Barta's bound for the XXZ model on a 13-site fragment of the honeycomb lattice

For 13 spins 1/2, H = Σ (SᵢˣSⱼˣ + SᵢʸSⱼʸ + 0.5 SᵢᶻSⱼᶻ) over 15 bonds: 1–2, 1–4, 2–5, 3–4, 3–6, 4–7, 5–8, 6–9, 7–8, 7–10, 8–11, 9–10, 10–12, 11–13, 12–13. Bound the lowest energy E with total Sᶻ = 1/2, and the step from E to the lowest energy with Sᶻ = 3/2.

Bounds are rounded outwards (lower ones down, upper ones up) unless marked “about”, and the stars' minima are rounded down. Errors and the step's range come from the printed bounds.

Rotating the sublattice {2,4,6,8,10,13} by π about z (Marshall) makes every exchange element −1/2, so E ≥ min Hψ/ψ for any ψ > 0 on the 1716 configurations with 6 spins down. If a counts antiparallel bonds, ψ = 1 has Hψ/ψ = 1.875 − 0.75a. As a is at most 15 and averages 15×2×6×7/(13×12) = 105/13, −9.375 ≤ E ≤ −4.182.

Take ψ = tᵃ with t = 1.26. Exchanging an antiparallel bond's spins adds −½t^(the change in a) to the diagonal energy. The worst configuration at each a:
a | configurations | down spins of the worst | Hψ/ψ
15 | 1 | {2,4,6,8,10,13} | −1.875 − ½(6t⁻² + 6t⁻³ + 3t⁻⁴) ≥ −5.860
13 | 15 | {1,5,6,7,11,12} | −1.375 − ½(2 + 2t⁻¹ + 6t⁻² + 2t⁻³ + t⁻⁴) ≥ −5.757
12 | 37 | {2,4,6,7,11,12} | −1.125 − ½(4 + 4t⁻¹ + 4t⁻²) ≥ −5.973
11 | 102 | {2,4,6,7,8,13} | −0.875 − ½(t⁴ + 2 + 4t⁻¹ + 4t⁻²) ≥ −5.983
10 | 249 | {1,2,6,7,10,11} | −0.625 − ½(t² + 2t + 4 + 2t⁻¹ + t⁻²) ≥ −5.788
9 | 305 | {2,6,7,8,10,11} | −0.375 − ½(t⁴ + t² + 2t + 2 + t⁻¹ + 2t⁻²) ≥ −5.716
8 | 351 | {1,4,6,8,9,11} | −0.125 − ½(t³ + 2t² + t + 3 + t⁻¹) ≥ −5.240
7 | 288 | {1,4,6,7,8,11} | 0.125 − ½(t⁴ + t³ + 2t² + t + 1 + t⁻²) ≥ −5.168
6 | 221 | {1,2,6,9,11,13} | 0.375 − ½(3t³ + 3t²) ≥ −5.007
5 | 120 | {3…8} | 0.625 − ½(t⁴ + 2t³ + 2t²) ≥ −4.224
4 | 18 | {1,2,3,5,6,9} | 0.875 − ½(2t³ + 2t) ≥ −2.386
3 | 9 | {1,2,4,5,7,8} | 1.125 − ½(t⁴ + 2t³) ≥ −2.136
So E ≥ −5.983. Raising t worsens the row a = 11, and lowering it a = 12. Numerically, those values of a hold 19% and 18% of the true state's weight.

For comparison, a star of d bonds with Sᶻ = m has its lowest level at −Δ/4 − ½√((d+1)²/4 + (Δ² − 1)m²) if |m| ≤ (d − 1)/2, where Δ = 0.5 is the zz coupling. Its polarized states, at Δd/4, lie higher. H is the sum of the stars of 2 and 3 bonds around {2,4,6,8,10,13}, with the minima −0.125 − ½√(1.5² − 0.75×0.5²) and −0.125 − 4/4, so E ≥ −3×0.844 − 3×1.125 = −5.907.

The eigenvector certifies −5.29001 ≤ E ≤ −5.29000. Barta's and Rayleigh's bounds, each optimized, with parameters counted after symmetry and errors relative to that upper end:
  tᵃ (1 parameter): −5.981 (13%) and −5.123 (3.2%)
  a factor per bond and site (6 parameters): −5.799 (9.6%) and −5.171 (2.2%)
  + pairs at distance 2 (11 parameters): −5.605 (6.0%) and −5.256 (0.64%)
  + all pairs (16 parameters): −5.449 (3.0%) and −5.277 (0.25%)
Rayleigh's best t is about 1.407, and at its unrounded value Barta's bound is about −6.8.

With 5 spins down, such functions give [−5.041, −4.8617]. So by them alone the step lies between −5.041 + 5.277 = 0.236 and −4.8617 + 5.449 = 0.5873. That sector's eigenvector certifies [−4.87053, −4.87052], and the two eigenvectors narrow the difference to [0.41947, 0.41949].